A ±J spin glass on the triangular lattice, repeating every 9 sites

The infinite triangular lattice consists of the integer points (x, y), with metric R² = x² + xy + y². Spins σ = ±1 have H = −Σ J σσ′, with bonds on the pairs at R² = 1. The couplings have periods (3,0) and (0,3). Counting x from 0 along each row, the rows y = 0 to 2 of a cell are abc, def, ghi. Two letters name a bond, which may cross into the next cell. Unless listed, J = 1.

Sample 1: J = −1 on ac, ad, bd, bh, cg, eg, eh, fh.
Sample 2: J = −1 on ab, af, ah, bi, ce, df, dg, eg, eh, fi.
Sample 3: J = −1 on af, be, di, ef, fh, fi.
Sample 4: J = −1 on ad, bd, be, cf, ci, fi, hi.

Bound each sample's ground-state energy per cell, E₀, over all configurations of the infinite lattice.

Per cell, E = −S + 2W, where S is the sum of the strengths |J|, and W is that sum over the broken (positive) terms. A loop with a negative product of J is frustrated: it must break a bond. If such loops are weighted so that those through each term add to at most its strength, their total weight is at most W. Those tried here repeat no letter, and loops must close in the infinite lattice.

Sample 1 has S = 27. Its shortest candidates have 3 terms (abh, acf, adf, bde, bhi, cgi, deg, fhi), and the best weights give W ≥ 5. Breaking ab, af, cg, de, hi in every cell would pay for these, but gives adbh no break. Allowing up to 4, 5 terms (24, 52 candidates) gives 11/2, 6.
The certificate puts weight 1 on adf, abh, bde, fhi, cgdi, acbig. So E₀ ≥ −27 + 2·6 = −15.
Setting σ = +1 only on a, g, h breaks ab, af, bd, dg, gi, hi, so W = 6 and E₀ = −15. The shortest loops proved 83% of W. A ground state can break terms with spare strength only at zero density, and here these are ce, cf, ef, eg, eh, gh.

Sample 2 has S = 27. Its shortest candidates have 3 terms (abd, acf, agh, bce, bci, bhi, cef, dgi, efh, fhi), and the best weights give W ≥ 7. Breaking ab, ac, ag, bc, dg, ef, hi in every cell would pay for these, but gives adbh no break. Allowing up to 4, 5 terms (26, 58 candidates) gives 15/2, 8.
The certificate puts weight 1 on agh, abd, acf, bhi, bce, efh, dfig, cgedi. So E₀ ≥ −27 + 2·8 = −11.
Setting σ = +1 only on a, d, e breaks ac, ag, bd, be, bi, di, ef, fi, so W = 8 and E₀ = −11. The shortest loops proved 88% of W.

Sample 3 has S = 27. Its shortest candidates have 3 terms (acf, adf, bce, bde, cef, dgi), and the best weights give W ≥ 4.
The certificate puts weight 1 on adf, bde, cef, dgi. So E₀ ≥ −27 + 2·4 = −19.
Setting σ = +1 only on f breaks be, cf, df, di, so W = 4 and E₀ = −19. Strength is spare on ab, ac, ag, ah, bc, bh, bi, cg, ci, eg, eh, fh, fi, gh, hi.

Sample 4 has S = 27. Its shortest candidates have 3 terms (acf, adf, bce, bci, bhi, cef, cgi, dfi), and the best weights give W ≥ 5.
The certificate puts weight 1 on acf, bhi, bce, cgi, dfi. So E₀ ≥ −27 + 2·5 = −17.
Setting σ = +1 only on a, b, c, and reversing all spins with each step of (0,3), breaks af, ce, ci, fi, hi, so W = 5 and E₀ = −17. Strength is spare on ab, ad, ag, ah, bd, de, dg, ef, eg, eh, fh, gh.

All this took 0.2 s.